Temple's bound or Lehmann's? 6 electrons in 6 orbitals of vinyl fluoride with its C1–C2 bond stretched to 2.90 Å

Vinyl fluoride (C₂H₃F, SMILES C=CF, with its heavy atoms numbered from the left), with its C1–C2 bond stretched from 1.31 to 2.90 Å. It lies in the xy plane. Bond lengths in Å: C2–F 1.34. We keep 6 electrons in 6 localized RHF/cc-pVDZ orbitals, and freeze the other 18. Filled in the mean field: 1 = σ(C2–F), 2 = sp(C2), 3 = pz(C1). Empty: 4 = pz(C2), 5 = σ*(C2–F), 6 = p(C1).
H = Σ h_pq E_pq + ½ Σ (pq|rs) (E_pq E_rs − δ_qr E_ps), where E_pq = a†_p↑ a_q↑ + a†_p↓ a_q↓. It is defined by these rounded integrals, in millihartree, with h_pq = h_qp and (pq|rs) = (qp|rs) = (rs|pq). Any others are small, and are set to zero.
h11 = −3274, h22 = −2397, h33 = −1542, h44 = −2208, h55 = −2040, h66 = −1699, h12 = −139, h15 = −16, h16 = −6, h25 = −93, h26 = 89, h34 = −44, h56 = 22
(11|11) = 945, (11|22) = 406, (11|33) = 151, (11|44) = 492, (11|55) = 712, (11|66) = 180, (22|22) = 640, (22|33) = 216, (22|44) = 528, (22|55) = 482, (22|66) = 272, (33|33) = 525, (33|44) = 176, (33|55) = 164, (33|66) = 506, (44|44) = 590, (44|55) = 532, (44|66) = 213, (55|55) = 651, (55|66) = 199, (66|66) = 623
(12|12) = 11, (14|14) = 15, (15|15) = 179, (24|24) = 73, (25|25) = 46, (26|26) = 28, (34|34) = 4, (36|36) = 30, (45|45) = 35
(11|12) = 9, (11|15) = −154, (11|16) = 16, (11|25) = 65, (11|26) = −50, (11|34) = 19, (11|56) = −11, (22|12) = 11, (22|15) = 83, (22|25) = −10, (22|26) = −77, (22|34) = 20, (33|15) = 11, (33|16) = −7, (33|25) = −5, (33|26) = 46, (33|34) = −28, (44|12) = 12, (44|15) = 64, (44|16) = 5, (44|25) = 8, (44|26) = −69, (44|34) = 25, (55|12) = 10, (55|15) = −29, (55|16) = 11, (55|25) = 32, (55|26) = −63, (55|34) = 21, (66|15) = 18, (66|16) = −9, (66|25) = −7, (66|26) = 56, (66|34) = −24
(12|15) = 16, (12|25) = 18, (12|56) = −4, (14|24) = 12, (14|45) = 15, (15|16) = −6, (15|25) = −11, (15|26) = −15, (15|56) = 6, (23|24) = 7, (23|36) = 5, (24|45) = 21, (24|46) = −14, (25|56) = −10, (26|34) = −8

The aim is a narrow proved window on the lowest singlet level of one symmetry. The exact low levels and their states were computed first, by diagonalization. No proof relies on them, but they were used to pose the problem, and help to choose the symmetry, where to start, which bounds to try or keep and when to stop. A ket such as |2udu0d⟩ is the normalized, spin-adapted configuration with those occupations n1, n2, …, where u and d are single electrons that raise and lower the running spin by ½ (Condon–Shortley phases, creators in orbital order). Numbers are shown rounded, so 0.00 need not be exactly zero, and bounds are rounded outwards. Any number whose inputs aren't all shown comes from unrounded values, and a list of the lowest or largest may stop within a tie.

Setting up
Every term of H conserves the parity of n3 + n4. E₁ ≤ E₂ ≤ … are the levels of H on the 95 singlet configurations of 6 electrons with n3 + n4 even.
Measure energies from ⟨2udu0d|H|2udu0d⟩ = −9173.5. The mean field of |2udu0d⟩, F_pq = h_pq + Σ_r n_r [(pq|rr) − ½(pr|rq)], has F11 = −1113, F22 = −310.5, F33 = −96.5, F44 = −65.5, F55 = 541.5, F66 = −65.5, F12 = −118.5, F15 = −10.5, F26 = −40 and F34 = −15, with the rest at most 6 in size.
The lowest diagonal energies:
  |222000⟩ at −72.5, |220002⟩ at −4.5, |2udu0d⟩ at 0, |22ud00⟩ at 134.5

A trial state for E₁
Let ψ be the normalized lowest state in a trial space of selected configurations, with the mean μ (an upper bound), the residual r = (H − μ)ψ and the variance σ² = |r|². Select |2udu0d⟩. Then μ = 0.0 and σ² = 63500. Adding a configuration f, with residual r and Δ = H_ff − μ, should lower μ by the second-order gain √(Δ²/4 + r²) − Δ/2 ≈ r²/Δ. Each addition cancels its share of σ², but brings new residuals.
Candidates to add:
  |222000⟩: r = 8, Δ = −72.5, gain 73, share 0.1%
  |22ud00⟩ (p(C1) → sp(C2)): r = 95.46, Δ = 134.5, gain 49.5, share 14%
  |2uud0d⟩: r = 61.5, Δ = 135, gain 24, share 6%
  |u2du0d⟩ (σ → sp(C2)): r = 113, Δ = 722, gain 17, share 20%
  |0udu2d⟩ (σ² → σ*²): r = 179, Δ = 2415, gain 13, share 50%
Add |22ud00⟩, |2uud0d⟩ and |u2du0d⟩, the best three of these for μ. Then μ = −112.3 and σ² = 45000. Choosing by gain gives μ = −108.7, σ² = 50300. Choosing by share gives μ = −73.3, σ² = 27300. If the first level is E and the second is at least β > μ, then ⟨(H − E)(H − β)⟩ ≥ 0 gives Temple's bound E ≥ μ − σ²/(β − μ), whose last term is the loss.

How many states to follow
The eigenvalues θ₁ ≤ θ₂ ≤ … of H in a trial space of selected configurations (Ritz values) bound the levels from above. Their unit vectors φ_k, with the largest coefficient positive, have residuals r_k = (H − θ_k)φ_k outside that space. Select |222000⟩, |220002⟩, |2udu0d⟩, |22ud00⟩, |2uud0d⟩, |u2du0d⟩, |022020⟩ and |202200⟩. Their matrix's lower triangle:
  |222000⟩: −72.5
  |220002⟩: 30, −4.5
  |2udu0d⟩: 8, 0, 0
  |22ud00⟩: −1.41, 0, 95.46, 134.5
  |2uud0d⟩: −13.86, 0, 61.49, −118.8, 135
  |u2du0d⟩: 0, 0, 113, −5.7, 10.4, 722
  |022020⟩: 179, 0, 0, 0, 0, 0, 2387.5
  |202200⟩: 73, 0, 0, −9.9, 0, 0, 0, 423.5
The lowest Ritz values are −120.5, −96.7, 4.3 and 107.5, and |r₁|² = 32300. As no β can pass θ₂, Temple's bound for φ₁ must lose at least 32300/24 = 1300. Lehmann's bound is Temple's for m states at once. If level m + 1 is at least β > θ_m, then levels 1 to m are at least the eigenvalues, in order, of the matrix L_kl = θ_k δ_kl − r_k·r_l/√((β − θ_k)(β − θ_l)).
Up to E₅, the exact levels have gaps of over 25 above E₁, E₂, E₃ and E₄. A proof was sought for each. To show Lehmann's bound, the gap above E₂ was picked, by comparing the results for two or more states, leaving out any that needed a longer proof. So follow two states.

A lower bound on E₃
The bootstrap with a penalty was tried first, without success. Bounds on E₃ were sought with two model spaces from a greedy search, and the one below was picked by its result. Gershgorin's theorem, with positive weights w, comes from a square (w_g c_f ± w_f c_g)² in the amplitudes of each two coupled configurations. Outside a chosen model space, it puts H above the diagonal matrix G_f = H_ff − R_f/w_f, with R_f = Σ |H_fg| w_g over the others outside. If the model space has m configurations, then by min-max level m + 1 is at least the lowest row G_f.
Take |2udu0d⟩ and |222000⟩ as the model space. Equal weights give:
  |220002⟩: −4.5 − (179 to |020022⟩ + 73 to |200202⟩ + 46 to |200022⟩ + 139.5 to 11 others) = −442
  |22ud00⟩: 134.5 − (179 to |02ud20⟩ + 118.8 to |2uud0d⟩ + 73.5 to |220200⟩ + 334.6 to 16 others) = −571
  |2uud0d⟩: 135 − (179 to |0uud2d⟩ + 125 to |u2ud0d⟩ + 118.8 to |22ud00⟩ + 345.22 to 27 others) = −633.02
The other 90 rows are at least −565. So E₃ ≥ −634. No weights can lift every row above a configuration's second-order energy, the lowest root of t = H_ff − Σ H_fg²/(H_gg − t), since each neighbour g needs w_g ≥ |H_fg| w_f/(H_gg − t). The lowest root, for |220002⟩, is t = −4.5 − 179²/(2479.5 − t) − 73²/(479.5 − t) − 46²/(1372.5 − t) − … = −31. The true limit for weights is −55 (computed), the lowest level outside the model space if every coupling is made negative. To reach a target t, start at w = 1 and keep raising each weight to the first whole number above R_f/(H_ff − t).
Take the target t = −75, which bisection finds to be the highest multiple of 5 that weights of up to 40 reach. 10 rows fall short, the worst needing 437/70.5 = 6.2 for |220002⟩, 706/209.5 = 3.4 for |22ud00⟩ and 768/210 = 3.7 for |2uud0d⟩. The weights settle at 37 for |2uud0d⟩; 35 for |22ud00⟩; 29 for |220002⟩; 12 for |2u020d⟩; 11 for |200202⟩; 10 for |2u200d⟩; 9 for |u2ud0d⟩; 2 to 7 for 49 more; 1 elsewhere. For example:
  |22ud00⟩: 134.5 − (118.8·37 to |2uud0d⟩ + 179·4 to |02ud20⟩ + 2092 to 17 others)/35 = −71
  |2uud0d⟩: 135 − (118.8·35 to |22ud00⟩ + 125·9 to |u2ud0d⟩ + 2463 to 28 others)/37 = −74
So E₃ ≥ −75.

Trial states for E₁
Select |222000⟩, |220002⟩, |2udu0d⟩, |22ud00⟩, |2uud0d⟩, |u2du0d⟩, |022020⟩ and |202200⟩, and follow two states. Then θ = (−120.5, −96.7) and |r|² = (32300, 21200). Here φ₁ = 0.61|2udu0d⟩ − 0.56|222000⟩ − 0.40|22ud00⟩ − 0.36|2uud0d⟩ + …; φ₂ = 0.76|222000⟩ + 0.44|2udu0d⟩ − 0.30|22ud00⟩ − 0.25|220002⟩ + …. With β = −75, L11 = −120.53 − 32270/45.53 = −829, L22 = −96.74 − 21200/21.74 = −1072 and L12 = −17280/√(45.53·21.74) = −549. Its eigenvalues give E₁ ≥ −1520 and E₂ ≥ −389. From here, aim for a window of at most 2 on E₁.
Large residuals:
  |2u200d⟩: H_ff = 394.5, r₁ = 0.61·37 + 0.36·47 + 0.40·16 − 0.068·20 + … = 44, r₂ = 34
  |202020⟩: H_ff = 1332.5, r₁ = −23, r₂ = 0.76·46 − 0.11·35 − 0.055·11 = 31
  |20ud02⟩: H_ff = 624.5, r₁ = −0.61·39 − 0.40·28 − 0.36·21 + 0.14·9.9 = −41, r₂ = −33
  |u2ud0d⟩: H_ff = 771, r₁ = −0.358·125 + 0.61·10 − 0.40·9.8 − 0.080·36 = −45, r₂ = −28
  |02ud20⟩: H_ff = 2628.5, r₁ = −0.40·179 + 0.080·4.2 + 0.040·4.2 = −71, r₂ = −53
  |020022⟩: H_ff = 2479.5, r₁ = 27, r₂ = −0.25·179 − 0.055·30 = −46
  |0uud2d⟩: H_ff = 2550, r₁ = −0.36·179 − 0.040·14 = −65, r₂ = −39
  |0udu2d⟩: H_ff = 2415, r₁ = 0.609·179 − 0.080·11 + 0.040·8 = 108, r₂ = 78
This step's goal is to bring the window on E₁ below 1.8. Steps of up to six configurations were tried, but the best of each size falls short of that. Add all but |202020⟩ and |u2ud0d⟩, the best six of these for the window on E₁. Then θ = (−138.1, −102.5) and |r|² = (9640, 5700). With β = −75, L11 = −138.09 − 9640/63.1 = −291, L22 = −102.54 − 5695/27.54 = −309 and L12 = −625/√(63.1·27.54) = −15. Its eigenvalues give E₁ ≥ −318 and E₂ ≥ −283. Choosing by |r₁| gives θ = (−141.1, −101.5), |r|² = (7570, 8250), E₁ ≥ −414.
The largest |r| are 51 on |u2ud0d⟩, 36 on |202020⟩ and 30 on |ududud⟩. Totals above each cut:
  above 20: 11 configurations, gain 5.7, 3.1, share 73%, 71%
  above 10: 25 configurations, gain 7.2, 3.9, share 95%, 90%
  above 5: 38 configurations, gain 7.5, 4.3, share 99.7%, 99%
  above 1: 55 configurations, gain 7.6, 4.3, share 99.96%, 99.93%
Here the gains are second-order estimates, and the shares are parts of |r|², for each state in turn. This step's goal is to bring the window on E₁ below 1.8. Of the cuts on |r| that were tried (50, 30, 20, 10 and 5), take the highest that meets the goal. Add all above 5, and then any whose new residuals are above it, which takes the trial space from 14 to 60 configurations. Then θ = (−146.21, −107.52) and |r|² = (101, 145). With β = −75, L11 = −146.21 − 100.5/71.2 = −147.62, L22 = −107.515 − 145/32.5 = −112.0 and L12 = 14.8/√(71.2·32.5) = 0.31. Its eigenvalues give E₁ ≥ −147.63 and E₂ ≥ −112.0.

Result
Here φ₁ = 0.69|2udu0d⟩ − 0.47|22ud00⟩ − 0.43|2uud0d⟩ − 0.29|222000⟩ + …; φ₂ = 0.87|222000⟩ − 0.36|220002⟩ + 0.22|2udu0d⟩ − 0.16|22ud00⟩ + ….
So E₁ lies in [−147.63, −146.21], a window of 1.42. Also E₂ lies in [−112, −107.51]. Diagonalization gives E₁ = −146.26, E₂ = −107.6 and E₃ = −23 (computed). Even with the exact E₂ as β, Temple's bound for φ₁ would lose 101/39 = 2.6.